XY tree of six spins with a mode that stretches one bond and shortens another

With Pauli matrices X, Y, Z, and no cut-off on the quanta, whose energy is the unit,
H = h + a†a + gV(a + a†), g = 0.6,
h = 0.5(X₁X₂ + Y₁Y₂ + X₂X₃ + Y₂Y₃ + X₃X₄ + Y₃Y₄ + X₃X₅ + Y₃Y₅ + X₃X₆ + Y₃Y₆),
V = X₁X₂ + Y₁Y₂ − X₃X₆ − Y₃Y₆.
Enclose the lowest energy E.

Bounds are rounded outwards (lower ones down, upper ones up). Gaps come from the printed numbers.

h has the lowest level −3.226. With |A|² = A†A, dropping |a + gV|² leaves h − 0.36V² ≥ −6.389, where
V² = 4 − 2(Z₁Z₂ + Z₃Z₆) − 2(X₁X₂X₃X₆ + X₁X₂Y₃Y₆ + Y₁Y₂X₃X₆ + Y₁Y₂Y₃Y₆).
The bound ignores the commutators
C = [h, V] = −i(X₁Z₂Y₃ − Y₁Z₂X₃ + X₂Z₃Y₆ − Y₂Z₃X₆ + Z₃X₄Y₆ − Z₃Y₄X₆ + Z₃X₅Y₆ − Z₃Y₅X₆),
D = [V, C] = −4(X₂X₃ + Y₂Y₃) − 2(X₃X₄ + Y₃Y₄ + X₃X₅ + Y₃Y₅) − 4(X₁Z₂Z₃X₆ + Y₁Z₂Z₃Y₆),
C†C = 8 − 2(Z₁Z₃ − X₂X₄ − Y₂Y₄ − X₂X₅ − Y₂Y₅ + Z₂Z₆ − X₄X₅ − Y₄Y₅ + Z₄Z₆ + Z₅Z₆) − 2(X₁X₂X₃X₆ + X₁Y₂X₃Y₆ + Y₁X₂Y₃X₆ + Y₁Y₂Y₃Y₆).

Eigenstates have ⟨[H, Va]⟩ = ⟨(C − V)a − gV²⟩ = 0. Adding cg times this and its adjoint turns the square into |a + g(1 − c)V − gcC|², and leaves h − g²[(1 + c²)V² − c(1 − c)D + c²C†C]. Its lowest level, a lower bound on E for any c, is at least −6.343 at c = 0.02, −6.326 at 0.03, −6.301 at 0.05, −6.304 at 0.1 and −6.406 at 0.15 (near the best of eleven values tried, 20 ms in all). For c = 0.05 the operator is
h − 0.3609V² + 0.0171D − 0.0009C†C = −1.4508 + 0.5(X₁X₂ + Y₁Y₂ + X₃X₆ + Y₃Y₆) + 0.7218(Z₁Z₂ + Z₃Z₆) + 0.0018(Z₁Z₃ − X₂X₄ − Y₂Y₄ − X₂X₅ − Y₂Y₅ + Z₂Z₆ − X₄X₅ − Y₄Y₅ + Z₄Z₆ + Z₅Z₆) + 0.4316(X₂X₃ + Y₂Y₃) + 0.4658(X₃X₄ + Y₃Y₄ + X₃X₅ + Y₃Y₅) + 0.7236(X₁X₂X₃X₆ + Y₁Y₂Y₃Y₆) + 0.7218(X₁X₂Y₃Y₆ + Y₁Y₂X₃X₆) + 0.0018(X₁Y₂X₃Y₆ + Y₁X₂Y₃X₆) − 0.0684(X₁Z₂Z₃X₆ + Y₁Z₂Z₃Y₆).

The adiabatic bound works with the coordinate q = (a + a†)/2 instead. The zero-point energy of an oscillator of frequency κ gives a†a ≥ (1 − κ²)q² − (1 − κ)/2, and what is left can be minimized at each q. The lowest level of h + 1.2qV is concave in q, so it lies above its chords, and its slope is at most 4.8 in size. At q = −2.8, −2.4, …, 2.8 it is at least −13.73, −11.85, −9.983, −8.136, −6.324, −4.587, −3.123, −3.226, −3.553, −4.982, −6.604, −8.331, −10.122, −11.953, −13.809. With κ = 0.05 the worst piece is −0.967 − 4.5775q + 0.9975q² − 0.475, at q ≈ 2.294, so E ≥ −6.694. A finer and wider grid gives −6.691 at κ = 0.05, and a coherent state at q = 2.3 gives E ≤ −6.202.

Ritz gives −3.439 with 1 quantum, −4.229 with 2, −5.218 with 4, −6.034 with 8 and −6.22187 with 16. From below, E ≥ x if every 64×64 pivot Fₙ = h + n − x − (n + 1)g²VFₙ₊₁⁻¹V is positive, where a completed square shows Fₙ ≥ n/2 for large n. With that and Ritz at 39 quanta, E is in [−6.2222665, −6.2222664] (0.2 s). Relative to the shift from h's level (≈ 3.00) the gaps are 5.6% (square), 2.6% (commutator) and 16% (adiabatic).

uncertified means | h | V² | D | C†C
lowest level at c = 0 | −1.21 | 14.38 | 7.22 | 12.07
at c = 0.05 | −1.13 | 14.57 | 5.86 | 13.64
Ritz state, with ⟨a†a⟩ ≈ 5.2 | −0.96 | 14.89 | 4.50 | 16.14

As g varies, with the lower bounds on the left:
g | square | commutator (c) | adiabatic (κ) | E | coherent state
0.15 | −3.258 | −3.244 (0.15) | −3.310 (0.9) | [−3.239, −3.238] | −3.231
0.3 | −3.364 | −3.304 (0.15) | −3.489 (0.55) | [−3.280, −3.279] | −3.249
0.45 | −4.258 | −4.158 (0.1) | −4.520 (0.1) | [−4.084, −4.083] | −4.043
0.6 | −6.389 | −6.301 (0.05) | −6.691 (0.05) | [−6.223, −6.222] | −6.202
0.9 | −13.244 | −13.185 (0.03) | −13.646 (0) | [−13.150, −13.149] | −13.139
1.2 | −23.200 | −23.162 (0.02) | −23.642 (0) | [−23.143, −23.142] | −23.139